Ground-state bootstrap of a soft mode with two components

On the whole of ℝ², with ħ = 1, H = ½(p_x² + p_y²) + V and
  V = 2(x² + y²) − 0.5(x² + y²)² + 0.25(x² + y²)³ − 0.25x² − xy.
Bound the ground energy E₀ on both sides.

Bounds, including derived ones, are rounded outwards (lower ones down, upper ones up). Widths, growth factors and percentages come from the printed numbers, and keep two significant digits.

Expanded, V = 0.25x⁶ + 0.75x⁴y² + 0.75x²y⁴ + 0.25y⁶ − 0.5x⁴ − x²y² − 0.5y⁴ + 1.75x² − xy + 2y². The ground state is invariant under (x, y) → (−x, −y). The partial derivatives of V are
  V_x = 1.5x⁵ + 3x³y² + 1.5xy⁴ − 2x³ − 2xy² + 3.5x − y
  V_y = 1.5x⁴y + 3x²y³ + 1.5y⁵ − 2x²y − 2y³ − x + 4y
Stationarity, ⟨[H, O]⟩ = 0, gives
  O = xp_x: ⟨p_x²⟩ = 1.5⟨x⁶⟩ + 3⟨x⁴y²⟩ + 1.5⟨x²y⁴⟩ − 2⟨x⁴⟩ − 2⟨x²y²⟩ + 3.5⟨x²⟩ − ⟨xy⟩
  O = yp_y: ⟨p_y²⟩ = 1.5⟨x⁴y²⟩ + 3⟨x²y⁴⟩ + 1.5⟨y⁶⟩ − 2⟨x²y²⟩ − 2⟨y⁴⟩ − ⟨xy⟩ + 4⟨y²⟩
  O = xp_y − yp_x: −⟨x²⟩ + 0.5⟨xy⟩ + ⟨y²⟩ = 0
So E₀ = ⟨ε⟩, with ε = x⁶ + 3x⁴y² + 3x²y⁴ + y⁶ − 1.5x⁴ − 3x²y² − 1.5y⁴ + 3.5x² − 2xy + 4y².

Every state has ⟨O†O⟩ ≥ 0, and the ground state also has ⟨O†[H, O]⟩ ≥ 0, as O cannot lower its energy. For O = ∂_x + W, with a polynomial W, these are ⟨P⟩ ≥ 0 and ⟨N⟩ ≥ 0, where
  P = xV_x + W² − W_x, N = ½V_xx − 2WV_x + 0.5|∇W|², and likewise in the other variables.

From below:
  O = ∂_x + 1.7x − 0.3y + 0.05x³ + 0.04x²y + 0.04xy² + 0.05y³: P₁ = 1.5025x⁶ + 0.004x⁵y + 3.0056x⁴y² + 0.0082x³y³ + 1.5056x²y⁴ + 0.004xy⁵ + 0.0025y⁶ − 1.83x⁴ + 0.106x³y − 1.888x²y² + 0.146xy³ − 0.03y⁴ + 6.24x² − 2.1xy + 0.05y² − 1.7
  O = ∂_y − 0.3x + 1.9y + 0.05x³ + 0.02x²y + 0.04xy² + 0.03y³: P₂ = 0.0025x⁶ + 0.002x⁵y + 1.5044x⁴y² + 0.0046x³y³ + 3.0028x²y⁴ + 0.0024xy⁵ + 1.5009y⁶ − 0.03x⁴ + 0.178x³y − 1.948x²y² + 0.134xy³ − 1.886y⁴ + 0.07x² − 2.22xy + 7.52y² − 1.9
  ε − 0.5P₁ − 0.49P₂ = 0.247525x⁶ − 0.00298x⁵y + 0.760044x⁴y² − 0.006354x³y³ + 0.775828x²y⁴ − 0.003176xy⁵ + 0.263309y⁶ − 0.5703x⁴ − 0.14022x³y − 1.10148x²y² − 0.13866xy³ − 0.56086y⁴ + 0.3457x² + 0.1378xy + 0.2902y² + 1.781
This equals 1.768 + Σ vᵀGv, where the positive pivots of G's Gaussian elimination show that it is a sum of squares:
  v = (y², 1), G = [0.00914, −0.0104; −0.0104, 0.013], pivots ≈ 0.0091, 0.0012
  v = (y³, xy², x²y, x³, y, x), G = [0.263309, −0.001588, 0.231, 0.0551, −0.285, −0.063; −0.001588, 0.313828, −0.058277, 0.245, −0.00633, −0.301; 0.231, −0.058277, 0.270044, −0.00149, −0.24974, −0.011; 0.0551, 0.245, −0.00149, 0.247525, −0.05911, −0.28515; −0.285, −0.00633, −0.24974, −0.05911, 0.311, 0.0689; −0.063, −0.301, −0.011, −0.28515, 0.0689, 0.3457], pivots ≈ 0.26, 0.31, 0.057, 0.044, 0.0013, 0.0056
Hence E₀ ≥ 1.768.

From above:
  O = ∂_x + 2.2x: N₃ = −6.6x⁶ − 13.2x⁴y² − 6.6x²y⁴ + 12.55x⁴ + 13.3x²y² + 0.75y⁴ − 18.4x² + 4.4xy − y² + 4.17
  O = ∂_y + 2.3y: N₄ = −6.9x⁴y² − 13.8x²y⁴ − 6.9y⁶ + 0.75x⁴ + 13.7x²y² + 12.95y⁴ − x² + 4.6xy − 21.4y² + 4.645
  −ε − 0.25N₃ − 0.24N₄ = 0.65x⁶ + 1.956x⁴y² + 1.962x²y⁴ + 0.656y⁶ − 1.8175x⁴ − 3.613x²y² − 1.7955y⁴ + 1.34x² − 0.204xy + 1.386y² − 2.1573
This equals −2.1573 + vᵀGv:
  v = (y³, xy², x²y, x³, y, x), G = [0.656, 0, 0.58, −0.03, −0.89775, 0.07; 0, 0.802, 0.03, 0.57, −0.07, −0.87; 0.58, 0.03, 0.816, 0, −0.9365, −0.07; −0.03, 0.57, 0, 0.65, 0.07, −0.90875; −0.89775, −0.07, −0.9365, 0.07, 1.386, −0.102; 0.07, −0.87, −0.07, −0.90875, −0.102, 1.34], pivots ≈ 0.66, 0.80, 0.30, 0.24, 0.059, 0.0027
Hence E₀ ≤ 2.1573.

Give weight 1 to x and y and weight 3 to each momentum. Both conditions, for all O up to a total weight, and stationarity, for products of two such O, form a semidefinite program in the moments. Its least and greatest ⟨H⟩ bound E₀, and its duals are checked exactly. The width between the bounds is relative to the zero-point energy, E₀ − min V ≈ 1.85.

constraints | free moments | lower | upper | width | seconds
⟨V⟩ with position moments only | 15 | −0.0001 | none | — | 0.02
weight 3, without ⟨O†[H, O]⟩ ≥ 0 | 14 | 1.784 | none | — | 0.03
weight 3 (12 operators) | 19 | 1.784 | 2.09 | 0.17 | 0.05
weight 4 (21 operators) | 34 | 1.839 | 1.881 | 0.023 | 0.1
weight 5 (33 operators) | 52 | 1.84986 | 1.8522 | 0.0013 | 0.4
weight 6 (51 operators) | 70 | 1.8500833 | 1.850133 | 2.7×10⁻⁵ | 1
weight 7 (75 operators) | 97 | 1.85009293 | 1.85009300 | 3.8×10⁻⁸ | 3

Trial states give E₀ ≤ 1.868 (Hartree product) and E₀ ≤ 1.85009295 (44 oscillator states a variable). The bootstrap's upper bound passes the first at weight 5.

With constraints left out at weight 5, each bound's distance from the opposite end of the best interval, [1.85009293, 1.85009295], grows by the factor in brackets:

restriction | lower | upper
momenta appear in no product | 1.8457 (×19) | 2.06 (×100)
no O above weight 3 mixes variables | 1.832 (×78) | 1.906 (×27)
⟨O†O⟩ only without momenta | 1.55 (×1300) | 2.00 (×71)
⟨O†[H, O]⟩ ≥ 0 only to weight 4, stationarity kept | 1.84979 (×1.3) | 1.865 (×7.1)
⟨O†O⟩ only to weight 4 | 1.839 (×48) | 1.878 (×13)

The same constraints bound other means. The further columns are uncertified.

mean of | certified at weight 5 | a loose optimum at weight 3, without ⟨O†[H, O]⟩ ≥ 0 | Hartree product state
x² | [0.26851, 0.26951] | 0.2885 | 0.26
y² | [0.25277, 0.25348] | 0.27 | 0.25
xy | [0.03135, 0.03211] | 0.038 | 0 within 10⁻⁴
x⁴ | [0.2046, 0.2062] | 0.2498 | 0.20
p_x² | [0.9511, 0.9526] | 0.88 | 0.96

The loose optimum has ⟨x⁴⟩/⟨x²⟩² = 3.00, while the true ratio is in [2.816, 2.861]. O = x + 0.75y − 0.05x³ − 0.05x²y − 0.06xy² has zero mean, ⟨O[H, O]⟩ ≤ 0.7147 and ⟨O²⟩ ≥ 0.42, so E₁ − E₀ ≤ 1.702 (diagonalization gives 1.699). A Gaussian with variances 0.26 and 0.24 gives E₀ ≤ 1.8744, above the best upper bound by 1.3% of the zero-point energy.